Electron capture from Li²⁺ (n = 3) into Na¹⁰⁺ (n = 9)

An electron in ℝ³ has H = −½Δ − 11/r_A − 3/r_B in atomic units, with A and B fixed R apart. In ξ = (r_A+r_B)/R and η = (r_B−r_A)/R, the level 9iσ of NaLi¹³⁺ has axial angular momentum m = 0, 2 nodes in ξ and 6 nodes in η, and 10kσ has one more in η (the names are those of the united atom). How close do their energies E come for 20 ≤ R ≤ 30?

Bounds are rounded outwards (lower ones down, upper ones up). Percentages and the tables' bounds on the gap come from the printed numbers.

A's n = 9 parabolic state with n₁ = 2, n₂ = 6 has E ≈ −121/162 − 3/R − 162/(11R²) − 1944/(121R³), and B's n = 3 state with n₂ = 0 has E ≈ −1/2 − 11/R + 33/R² − 88/R³. To order 1/R these uncertified curves meet at 8/(20/81) = 32.4, and with all their terms at 25.2. Their combinations have 6 + 0 = 6 or 7 nodes in η.

With E = −2p²/R², 2r_Ar_B(H−E) is the sum of X = −∂(ξ²−1)∂ + p²(ξ²−1) − 14Rξ on ξ > 1 and Y = −∂(1−η²)∂ + p²(1−η²) − 8Rη on |η| < 1. Both levels use X's third eigenvalue α, with Y's seventh or eighth β. Those never coincide, so 9iσ and 10kσ can't cross. As α + β grows with p and vanishes at a level, the level is above a trial energy exactly when α + β > 0 there. On Laguerre and Legendre series, X and Y are diagonal plus a sum of squares. Dropping the squares beyond a cut gives exact floors under α and β, and zeroing the coefficients beyond it gives ceilings.
At R = 25.3739 and p = 16.91593, 9iσ has α ≤ −228.8420 and β ≤ 228.8417, so α + β ≤ −0.0003, and 10kσ has α ≥ −228.8421 and β ≥ 228.8423, so α + β ≥ 0.0002. In Y, 286.1(1−η²) − 203.0η crests at η = −0.35 with the value 322.1, 93.3 above 9iσ's β ≈ 228.8, so the electron has to tunnel from B to A.

At 25.3739, cuts at N Laguerre and L Legendre terms give:
N | L | 9iσ | 10kσ | apart by at least | time
4 | 21 | [−0.939, −0.884] | [−0.932, −0.872] | overlap | 20 ms
5 | 24 | [−0.8924, −0.8887] | [−0.8902, −0.8880] | overlap | 20 ms
6 | 27 | [−0.888939, −0.888887] | [−0.888905, −0.888878] | overlap | 20 ms
6 | 30 | [−0.888905, −0.888889] | [−0.888897, −0.888885] | overlap | 30 ms
7 | 30 | [−0.88889076, −0.88889054] | [−0.88888764, −0.88888743] | 0.0000029 | 20 ms
8 | 33 | [−0.88889058, −0.88889057] | [−0.88888747, −0.88888746] | 0.0000031 | 20 ms

From 20 to 30 the two trade places. The last column has each one's probability (uncertified) of being on B's side of the crest in Y's potential.
R | 9iσ | 10kσ | gap ≤ | on B
20 | [−0.982, −0.981] | [−0.937, −0.936] | 0.046 | >0.99, <0.01
25.373 | [−0.8889019, −0.8889018] | [−0.8888946, −0.8888945] | 7.4×10⁻⁶ | 0.95, 0.05
25.3737 | [−0.8888928, −0.8888927] | [−0.8888894, −0.8888893] | 3.5×10⁻⁶ | 0.72, 0.28
25.3739 | [−0.888890574, −0.888890573] | [−0.888887461, −0.888887460] | 3.12×10⁻⁶ | 0.51, 0.49
25.3742 | [−0.8888879, −0.8888878] | [−0.8888841, −0.8888840] | 3.9×10⁻⁶ | 0.22, 0.78
25.3745 | [−0.8888856, −0.8888855] | [−0.8888803, −0.8888802] | 5.4×10⁻⁶ | 0.10, 0.90
30 | [−0.864, −0.863] | [−0.834, −0.833] | 0.031 | <0.01, >0.99

A table says nothing between its rows, but the product RE falls as R grows, by the virial theorem. So on a stretch [x, y] the gap is at least (y × 10kσ's floor at y − x × 9iσ's ceiling at x)/y. For instance,
on [29.02, 30], (29.02×0.868 − 30×0.834)/30 ≥ 0.00564;
on [28.26, 29.02], (28.26×0.872 − 29.02×0.845)/29.02 ≥ 0.00416;
on [27.66, 28.26], (27.66×0.875 − 28.26×0.853)/28.26 ≥ 0.00342;
on [25.373906, 25.373941], (25.373906×0.8888905 − 25.373941×0.8888871)/25.373941 ≥ 2.17×10⁻⁶;
on [25.373871, 25.373906], (25.373871×0.8888908 − 25.373906×0.8888875)/25.373906 ≥ 2.07×10⁻⁶;
on [25.373835, 25.373871], (25.373835×0.8888912 − 25.373871×0.8888878)/25.373871 ≥ 2.13×10⁻⁶;
on [21.03, 21.91], (21.03×0.96 − 21.91×0.917)/21.91 ≥ 0.00444;
on [20, 21.03], (20×0.981 − 21.03×0.925)/21.03 ≥ 0.00795.
104 stretches prove a gap of at least 2.00×10⁻⁶, 150 stretches (2.5 s) prove 2.90×10⁻⁶, and 216 stretches (4.3 s) prove 3.05×10⁻⁶. So the least gap is in [3.05×10⁻⁶, 3.12×10⁻⁶], which fixes it to 2.3%; its top end is 0.00062% of Li²⁺'s n = 3 binding energy.

The slopes of the two series differ by 8/R² − 95.5/R³ + 216/R⁴ = 0.00709 at R = 25.4. With that, Landau–Zener theory (no bound) gives even odds of capture in one passage at the radial speed π(3.12×10⁻⁶)²/(2 ln 2 × 0.00709) = 3.1×10⁻⁹.